How much charge puts MgH¹²⁺'s 4fφ level at −50/9?

An electron in ℝ³ has H = −½Δ − λ(12/r_A + 1/r_B) in atomic units, with A and B fixed 1.2 apart. 4fφ is the lowest level with axial angular momentum 3. We enclose the coupling λ at which its energy is −50/9.

Bounds are rounded outwards (lower ones down, upper ones up), and the denominator ⟨P·WP⟩ is rounded down. Gaps come from the printed bounds.

Put ξ = (r_A+r_B)/1.2, η = (r_B−r_A)/1.2 and ψ = (x+iy)³e^(−2ξ)P(ξ,η), with AB along z. Times 2r_Ar_B, the equation becomes LP = λWP, with W = 15.6ξ + 13.2η ≥ 2.4 and
LP = −(ξ²−1)(P_ξξ − 4P_ξ) − 8ξ(P_ξ − 2P) − (1−η²)(P_ηη − 4P) + 8ηP_η.
L is symmetric for the weight [(ξ²−1)(1−η²)]³e^(−4ξ), under which ξ and η are independent, with ⟨ξ⟩ = 2141/940, ⟨ξ²⟩ = 2611/470, ⟨η²⟩ = 1/9, ⟨η⁴⟩ = 1/33, ⟨η⁶⟩ = 5/429, ⟨η⁸⟩ = 7/1287 and ⟨η¹⁰⟩ = 7/2431.

λ is the lowest eigenvalue of this problem, and Temple's bound needs a floor ρ under the second. The values of 1/λ are the eigenvalues of the attraction relative to −½Δ + 50/9. For one charge Z they are (3/10)Z times 1/4 (once), 1/5, 1/6, …, from hydrogen's levels at m = 3. By Weyl's inequality, the sum's second is at most A's second plus B's first. So 1/λ₂ ≤ (18/5)(1/5) + (3/10)(1/4), and ρ = 200/159 will do. Adding the two top ones already gives λ ≥ 40/39.

L acts as
L(1) = 4 + 16ξ − 4η²,
L(η) = 12η + 16ξη − 4η³,
L(η²) = −2 + 22η² + 16ξη² − 4η⁴,
L(η³) = −6η + 34η³ + 16ξη³ − 4η⁵,
so P = 1 + 2η + 2η² + η³ has LP = 16ξ + 18η + 32ξη + 40η² + 32ξη² + 26η³ + 16ξη³ − 8η⁴ − 4η⁵ and WP = 15.6ξ + 13.2η + 31.2ξη + 26.4η² + 31.2ξη² + 26.4η³ + 15.6ξη³ + 13.2η⁴.
Then ⟨P·LP⟩/⟨P·WP⟩ ≈ 90.8443/86.6249, the mean, is between 1.0487 and 1.0488, so λ ≤ 1.0488. The residual f = LP − 1.05WP is
−0.38ξ + 4.14η − 0.76ξη + 12.28η² − 0.76ξη² − 1.72η³ − 0.38ξη³ − 21.86η⁴ − 4η⁵.
Averaged over η, f² is about 2.154 − 1.325ξ + 0.3094ξ², and its exact coefficients give ⟨f²⟩ ≤ 0.856. The variance is at most ⟨f²/W⟩/⟨P·WP⟩, and W ≥ 2.4 puts that under 0.856/(2.4×86.6249) ≤ 0.00412. Temple's bound, mean − variance/(ρ − mean), is λ ≥ 1.0487 − 0.00412/(200/159 − 1.0488) ≥ 1.028.

Goerisch's device recovers what W ≥ 2.4 wastes: for any polynomial w, ⟨f²/W⟩ ≤ 2⟨fw⟩ − ⟨Ww²⟩ + ⟨(f−Ww)²⟩/2.4. From 0.357 at w = 0, the best w of degrees (0,1) in ξ and η gives 0.238 (λ ≥ 1.0355), (1,2) gives 0.195 (λ ≥ 1.0379), (1,4) gives 0.0303 (λ ≥ 1.0470), (2,6) gives 0.0250 (λ ≥ 1.0473) and (4,8) gives 0.0243 (λ ≥ 1.0473).

At w = 0, dropping any term but the 1 from 1 + 2η + 2η² + η³ leaves only λ ≤ 1.12 without 2η, only λ ≤ 1.08 without 2η² and [0.91, 1.06] without η³.

Lehmann's method maximizes Temple's bound over all P of given degrees in ξ and η, still with ρ = 200/159. The small w has the same degrees as P, and the large w, which the gap refers to, one more in ξ and two more in η. Each row raises whichever degree turns out to help more.
degrees | λ ≥ (small w) | λ ≥ (large w) | λ ≤ | gap/λ | time
(0,0) | none | 0.920 | 1.126 | 20% | 4 ms
(0,1) | 0.886 | 1.033 | 1.062 | 2.8% | 5 ms
(0,2) | 1.0226 | 1.0449 | 1.0498 | 0.47% | 10 ms
(0,3) | 1.04279 | 1.04747 | 1.04835 | 0.084% | 10 ms
(0,4) | 1.04586 | 1.04790 | 1.04826 | 0.034% | 20 ms
(1,4) | 1.047885 | 1.048102 | 1.048161 | 0.0056% | 50 ms
(1,5) | 1.048010 | 1.048128 | 1.048157 | 0.0028% | 70 ms
(2,5) | 1.0481309 | 1.0481492 | 1.0481539 | 0.00045% | 0.2 s
(3,5) | 1.0481445 | 1.0481519 | 1.0481537 | 0.00017% | 0.3 s

By scaling, charges 12 and 1 at the distance 1.2λ have the energy (−50/9)/λ². By the virial theorem, distance times energy falls as they part, so MgH¹²⁺ at 1.2 has 4fφ above (−50/9)/1.048151 ≥ −5.301.